Handy–Bessis bounds for a symmetric top in the potential −4 cos θ − 10 cos²θ + 15 cos³θ, with M = 1 and K = 1

A symmetric top, whose axis is at an angle θ to a field, has H = J² + V with V = −4 cos θ − 10 cos²θ + 15 cos³θ. Energies are in units of the rotational constant B, and leave out the constant (A − B)K². The angular momentum is M = 1 about the field and K = 1 about the axis, and J is not truncated. Bound the lowest level of this sector, E₀.

Bounds, including derived ones, are rounded outwards (lower ones down, upper ones up). Widths and widening factors come from the printed numbers, and keep two significant digits.

Let z = cos θ, with a prime for d/dz. The lowest state has no node, so μₜ = ∫zᵗ Gψ dz, with G = (1 + z), are the moments of a positive measure. For a test function Gh, (H − E)Gh = GR with
  R = (z² − 1)h″ + (4z − 2)h′ + (15z³ − 10z² − 4z + 2 − E)h.
At E = E₀, ∫GRψ dz = 0. Taking h = zᵗ gives
  15μₜ₊₃ − 10μₜ₊₂ − 4μₜ₊₁ + [(t + 1)(t + 2) − E]μₜ − 2tμₜ₋₁ − t(t − 1)μₜ₋₂ = 0
With μ₀ = 1, in terms of E, μ₁ and μ₂,
  μ₃ = (−2 + E + 4μ₁ + 10μ₂)/15
  μ₄ = (2 + 2E − 10μ₁ + 3Eμ₁ + 32μ₂)/45
  μ₅ = (86 + 32E + 128μ₁ + 30Eμ₁ − 100μ₂ + 45Eμ₂)/675
  μ₆ = (556 − 110E + 9E² + 226μ₁ + 132Eμ₁ − 806μ₂ + 180Eμ₂)/2025

Their Hankel matrix must be positive, also when weighted by 1 − z². For instance,
  μ₂μ₄ − μ₃² = (−4 + 4E − E² + 16μ₁ − 8Eμ₁ + 50μ₂ − 10Eμ₂ − 16μ₁² − 130μ₁μ₂ + 15Eμ₁μ₂ + 60μ₂²)/225 ≥ 0
Where that fails, some h has R > 0, which the integral above forbids at E₀. At E = −0.7,
  h = −z⁵ + 2z⁴ − 1.6z³ + 0.4z² + 1.06
  h′ = −5z⁴ + 8z³ − 4.8z² + 0.8z
  h″ = −20z³ + 24z² − 9.6z + 0.8
  R = −15z⁸ + 40z⁷ − 40z⁶ − 28.7z⁵ + 73.8z⁴ − 14.82z³ − 19.92z² + 3.76z + 2.062
R is positive for −1 < z < 1, with minimum 0.094 at z ≈ −0.343. As h > 0 too, the local energy E + R/h exceeds E, and E₀ > −0.7 (Barta).
At E = 0.35,
  h = −z⁷ + 4z⁶ − 4.5z⁵ + 1.8z⁴ − 5.6z³ + 4.04z² + 0.47z + 5.77
  h′ = −7z⁶ + 24z⁵ − 22.5z⁴ + 7.2z³ − 16.8z² + 8.08z + 0.47
  h″ = −42z⁵ + 120z⁴ − 90z³ + 21.6z² − 33.6z + 8.08
  R = −15z¹⁰ + 70z⁹ − 103.5z⁸ − 15.65z⁷ + 152.6z⁶ − 84.025z⁵ − 32.58z⁴ + 31.25z³ − 0.514z² − 2.9845z + 0.5005
R is positive for −1 < z < 1, with minimum 0.028 at z ≈ 0.735. Also h > 0, so E₀ > 0.35.
At E = 0.55,
  h = z³ − 0.6z² − 0.3z − 1.1
  h′ = 3z² − 1.2z − 0.3
  h″ = 6z − 1.2
  R = 15z⁶ − 19z⁵ − 2.5z⁴ + 8.35z³ − 0.67z² − 0.835z + 0.205
R is positive for −1 < z < 1, with minimum 0.056 at z ≈ −0.458. Here h < 0, so the local energy E + R/h is below E, and E₀ < 0.55.
At E = 0.41,
  h = z⁷ − 20z⁶ + 30z⁵ − 11.7z⁴ + 60z³ − 40.3z² − 12.4z − 66.18
  h′ = 7z⁶ − 120z⁵ + 150z⁴ − 46.8z³ + 180z² − 80.6z − 12.4
  h″ = 42z⁵ − 600z⁴ + 600z³ − 140.4z² + 360z − 80.6
  R = 15z¹⁰ − 310z⁹ + 646z⁸ − 323.91z⁷ − 228.8z⁶ + 288z⁵ − 69.203z⁴ − 38.5z³ + 24.723z² − 3.396z + 0.1738
R is positive for −1 < z < 1, with minimum 0.022 at z ≈ 0.749. Here h < 0, so the local energy E + R/h is below E, and E₀ < 0.41.
The table has the best bounds found as more moments are used, each with an exactly checked h. Diagonalization guides the search for E. The interval's width is relative to the first excitation energy in this sector, E₁ − E₀ ≈ 3.41.

moments up to | matrix size | E₀ | width | seconds
z⁴ | 3 | [−16.3, 2.7] | 5.6 | 0.03
z⁶ | 4 | [−4.6, 0.51] | 1.5 | 0.05
z⁸ | 5 | [−0.4, 0.50] | 0.26 | 0.03
z¹⁰ | 6 | [0.361, 0.405] | 0.013 | 0.03
z¹² | 7 | [0.3937, 0.3974] | 0.0011 | 0.04
z¹⁴ | 8 | [0.39602, 0.39640] | 1.1×10⁻⁴ | 0.05
z¹⁶ | 9 | [0.396247, 0.396268] | 6.2×10⁻⁶ | 0.06
z²⁰ | 11 | [0.39625988, 0.39625993] | 1.5×10⁻⁸ | 0.09

With moments up to z¹⁰: leaving out the matrix weighted by 1 − z² widens the interval to [−61.2, 0.408], by a factor of 1400.

Perturbation theory about the free top multiplies its lowest state by 1 + h₁ + h₂ + …, with
  h₁ = (3z + 6z² − 10z³)/12
  h₂ = (−1143z + 2502z² − 540z³ + 1725z⁴ − 9870z⁵ + 7000z⁶)/30240
Its partial sums, of the terms as rounded, compare with the best bounds on E₀ as follows.

order | energy term | sum | (sum − nearer bound)/(E₁ − E₀)
0 and 1 | 0.5 | 0.50000 | 0.030
2 | −151/1680 ≈ −0.08988 | 0.41012 | 0.0041
3 | −763/158400 ≈ −0.00482 | 0.40530 | 0.0027
4 | ≈ −0.00390 | 0.40140 | 0.0015
5 | ≈ −0.00233 | 0.39907 | 8.2×10⁻⁴
6 | ≈ −0.00127 | 0.39780 | 4.5×10⁻⁴

Let E* be the lowest level for M = 2. With test functions (1 − z)^(1/2) (1 + z)^(3/2) h,
  R = (z² − 1)h″ + (6z − 2)h′ + (15z³ − 10z² − 4z + 6 − E)h
  15μₜ₊₃ − 10μₜ₊₂ − 4μₜ₊₁ + [(t + 2)(t + 3) − E]μₜ − 2tμₜ₋₁ − t(t − 1)μₜ₋₂ = 0
  μ₃ = (−6 + E + 4μ₁ + 10μ₂)/15
  μ₄ = (−6 + 2E − 28μ₁ + 3Eμ₁ + 32μ₂)/45
  μ₅ = (−42 + 32E − 52μ₁ + 30Eμ₁ − 460μ₂ + 45Eμ₂)/675
At E = 4,
  h = −z⁵ + 2z⁴ − 3z³ + 1.7z² + 0.8z + 3.2
  h′ = −5z⁴ + 8z³ − 9z² + 3.4z + 0.8
  h″ = −20z³ + 24z² − 18z + 3.4
  R = −15z⁸ + 40z⁷ − 61z⁶ − 4.5z⁵ + 93z⁴ − 40.8z³ − 14z² + 4.8z + 1.4
R is positive for −1 < z < 1, with minimum 0.095 at z ≈ 0.555. Also h > 0, so E* > 4.
At E = 4.5,
  h = z³ − 0.67z² − 0.6z − 1.35
  h′ = 3z² − 1.34z − 0.6
  h″ = 6z − 1.34
  R = 15z⁶ − 20.05z⁵ − 6.3z⁴ + 13.93z³ − 0.485z² − 2.42z + 0.515
R is positive for −1 < z < 1, with minimum 0.030 at z ≈ 0.323. Here h < 0, so the local energy E + R/h is below E, and E* < 4.5.
Moments up to z²⁰ put E* in [4.34060980, 4.34060981], and E* − E₀ in [3.94434987, 3.94434993].